Ground-state phase diagram of the hard-core lattice gas on the honeycomb lattice

The infinite honeycomb lattice consists of the integer points (x, y) with x − y not divisible by 3, with metric R² = x² + xy + y². Each site has an occupation n = 0 or 1, and H = Σ V nᵢnⱼ − Σ μ nᵢ, counting each pair once, with couplings labelled by symmetry class. No two particles may form a pair of class 1.

class | R² | example | pairs per site
1 | 1 | (1,0) to (0,1) | 3/2
2 | 3 | (2,0) to (0,1) | 3
3 | 4 | (−1,0) to (1,0) | 3/2

Bound the ground-state energy per site, E₀, for all real V₂, V₃ and μ.

With spatial averages θ = ⟨n⟩ and P = ⟨nᵢnⱼ⟩, the energy per site is E = −μθ + 3V₂P₂ + (3/2)V₃P₃. An inequality that holds in every state of a small cluster can be averaged over all the cluster's symmetry images. That makes it a linear constraint on these moments in any configuration, periodic or not. Below, a, b, c, … are the values on a cluster's sites, in order, and brackets give the classes of their pairs.

On the right triangle a (−1,0), b (1,0), c (0,1) [bc excluded; ac in class 2; ab in 3], the integer N = b+c−a has ⟨N⟩ = θ and ⟨N²⟩ = 3θ − 2P₂ − 2P₃, so N(N−1) ≥ 0 gives L₁ = θ − P₂ − P₃ ≥ 0.
On the 4-site cluster a (1,0), b (2,0), c (0,1), d (0,2) [ab, ac, cd excluded; ad, bc in 2; bd in 3], N = a+b+c+d has ⟨N⟩ = 4θ and ⟨N²⟩ = 4θ + 4P₂ + 2P₃, so (N−1)(N−2) ≥ 0 gives L₂ = 1 − 4θ + 2P₂ + P₃ ≥ 0.
On the centred triangle a (1,−1), b (1,0), c (2,0), d (0,1) [ab, bc, bd excluded; ac, ad, cd in 2], N = a+b+c+d has ⟨N⟩ = 4θ and ⟨N²⟩ = 4θ + 6P₂, so (N−1)(N−2) ≥ 0 gives L₃ = 1 − 4θ + 3P₂ ≥ 0.
On the regular hexagon a (1,0), b (2,0), c (0,1), d (2,1), e (0,2), f (1,2) [ab, ac, bd, ce, df, ef excluded; ad, ae, bc, bf, cf, de in 2; af, be, cd in 3], N = a+b+c+d+e+f has ⟨N⟩ = 6θ and ⟨N²⟩ = 6θ + 12P₂ + 6P₃, so (N−1)(N−2) ≥ 0 gives L₄ = 1 − 6θ + 6P₂ + 3P₃ ≥ 0.
On a (−1,0), b (1,0), c (2,0), d (−1,1), e (0,1), f (2,1), g (−2,2), k (0,2), l (1,2), add these lines, whose means follow the arrows:
  2f − (b + e + k) − 2(a + g) − 3d → −8θ
  2(bd + dk) + ae + ag + eg − (bf + ce + el + fk) → 3P₂
  ab + gk − (bl + ck) − 3ef → −3P₃
  ac + gl − 2df → 0, in a further class 5, with R² = 9
Over 85 allowed states the least sum is −3, so L₅ = 3 − 8θ + 3P₂ − 3P₃ ≥ 0.
On a (0,−2), b (2,−2), c (0,−1), d (1,−1), e (−2,0), f (−1,0), g (1,0), k (2,0), l (−1,1), m (0,1), o (2,1), p (−2,2), r (0,2), s (1,2), add:
  −2(a + b + d + e + g + l + m + p) − 5(k + r) → −26θ
  4(dk + lr) + ad + af + bg + ce + el + mp − (dm + gl + go + ms) − 3(cl + df) → 4P₂
  bk + pr − 3(cm + fg + gs + mo) − 6dl → −16P₃
  bo + ps − (am + eg) → 0, in class 5
  ak + ap + be + er − 2(co + fs) → 0, in a further class 6, with R² = 12
Over 920 allowed states the least sum is −12, so L₆ = 6 − 13θ + 2P₂ − 8P₃ ≥ 0.
On a (2,−3), b (0,−2), c (2,−2), d (0,−1), e (1,−1), f (3,−1), g (4,−1), k (1,0), l (2,0), m (−1,1), o (0,1), p (2,1), r (3,1), s (−2,2), t (0,2), u (−1,3), add:
  −(a + b + g + r + s + u) − 6(e + l + o) − 14k → −38θ
  2(cd + ck + dk + fk + fp + km + kp + kt + mt) + ae + be + gl + lr + os + ou − 2(ab + gr + su) − 6(cf + dm + pt) → 0, in class 2
  −(ad + bc + fr + gp + mu + st) − 4(cl + do + ef + em + lt + op) → −30P₃
  2(ag + bs + ru) − 2(ct + dp + fm) → 0, in class 6
Over 2,926 allowed states the least sum is −20, so L₇ = 10 − 19θ − 15P₃ ≥ 0.

These, with the obvious P₂ ≥ 0 and P₃ ≥ 0, enclose a polytope with 14 vertices. As E is linear, its least value at a vertex bounds E₀ from below.

vertex | k with Lₖ = 0 | θ | P₂ | P₃ | E
I | 1, 2 | 1/2 | 1/2 | 0 | (3V₂ − μ)/2
II | 1 | 0 | 0 | 0 | 0
III | 2, 4 | 1/3 | 1/6 | 0 | (3V₂ − 2μ)/6
IV | 2, 3, 4 | 1/3 | 1/9 | 1/9 | (2V₂ + V₃ − 2μ)/6
V | 4 | 1/6 | 0 | 0 | −μ/6
VI | 1, 3 | 1/4 | 0 | 1/4 | (3V₃ − 2μ)/8
VII | 3, 4 | 1/4 | 0 | 1/6 | (V₃ − μ)/4
VIII | 2, 3, 5 | 3/8 | 1/6 | 1/6 | (4V₂ + 2V₃ − 3μ)/8
IX | 1, 3, 5 | 1/3 | 1/9 | 2/9 | (V₂ + V₃ − μ)/3
X | 2, 5, 6 | 2/5 | 2/9 | 7/45 | (20V₂ + 7V₃ − 12μ)/30
XI | 1, 5, 6 | 3/8 | 3/16 | 3/16 | (18V₂ + 9V₃ − 12μ)/32
XII | 1, 2, 7 | 5/11 | 4/11 | 1/11 | (24V₂ + 3V₃ − 10μ)/22
XIII | 2, 6, 7 | 5/12 | 19/72 | 5/36 | (19V₂ + 5V₃ − 10μ)/24
XIV | 1, 6, 7 | 2/5 | 6/25 | 4/25 | (18V₂ + 6V₃ − 10μ)/25

Periodic structures realize these:
I: particles only where x − y ≡ 1 mod 3 (2-site cell).
II: the empty lattice.
III: particles only at (2,0), (0,1), with periods (3,0), (0,3) (6-site √3×√3 cell).
IV: particles only where x − y ≡ 1, 5 mod 9 (6-site cell).
V: particles only at (1,0), with periods (3,0), (0,3) (6-site √3×√3 cell).
VI: particles only at (0,1), (2,1), with periods (2,2), (−2,4) (8-site 2×2 cell).
VII: particles only where 4x − y ≡ 1, 11 mod 12 (8-site cell).
VIII: particles only where 2x − 5y ≡ 1, 2, 5, 13, 16, 17 mod 24 (16-site cell).
IX: particles only at (0,−1), (5,0), (0,1), (2,1), (1,3), (1,5), with periods (3,3), (−3,6) (18-site 3×3 cell).
X: particles only where 7x − y ≡ 1, 4, 10, 14, 16, 20, 26, 29, 31, 35, 40, 44 mod 45 (30-site cell).
XI: particles only at (2,−2), (0,−1), (−2,0), (2,0), (4,0), (0,1), (5,1), (−2,2), (1,2), (3,2), (−1,3), (0,4), with periods (4,4), (−4,8) (32-site 4×4 cell).

No structure was found for XII, XIII or XIV, so the bounds do not meet everywhere. At μ = 93, V₂ = 1, V₃ = −48, for example, XIV and XI give −48 ≤ E₀ ≤ −765/16, a gap of 0.39% of the range of the realized vertices' energies, −765/16 to 0. A realized vertex is a ground state wherever no adjacent vertex (in brackets) is lower, for example:
V: μ ≥ 0 (II), 3V₂ ≥ μ (III), 3V₃ ≥ μ (VII).
VI: 2μ ≥ 3V₃ (II), V₃ ≤ 0 (VII), 8V₂ ≥ V₃ + 2μ (IX).
VII: 4V₂ ≥ V₃ + μ (IV), μ ≥ 3V₃ (V), V₃ ≥ 0 (VI).
VIII: μ ≥ 4V₂ + 2V₃ (IV), 2V₃ + μ ≥ 4V₂ (IX), 20V₂ ≥ 2V₃ + 3μ (X).
IX: V₃ + 2μ ≥ 8V₂ (VI), 4V₂ ≥ 2V₃ + μ (VIII), 22V₂ ≥ 5V₃ + 4μ (XI).
X: 2V₃ + 3μ ≥ 20V₂ (VIII), 23V₃ + 12μ ≥ 50V₂ (XI), 15V₂ ≥ 3V₃ + 2μ (XIII).
XI: 5V₃ + 4μ ≥ 22V₂ (IX), 50V₂ ≥ 23V₃ + 12μ (X), 126V₂ ≥ 33V₃ + 20μ (XIV).

The last table starts from the box in which each moment has its own range, and admits the Lₖ by cluster size. It counts the region's vertices and those that a structure realizes. The searches whose results were kept took 0.7 s.

inequalities | vertices | realized | relative volume
none | 8 | 1 | 175
up to 3 sites | 4 | 1 | 29.2
up to 4 sites | 5 | 3 | 1.09
up to 6 sites | 8 | 7 | 1.005
up to 9 sites | 10 | 9 | 1.001
up to 14 sites | 12 | 11 | 1.0002
up to 16 sites | 14 | 11 | 1.0000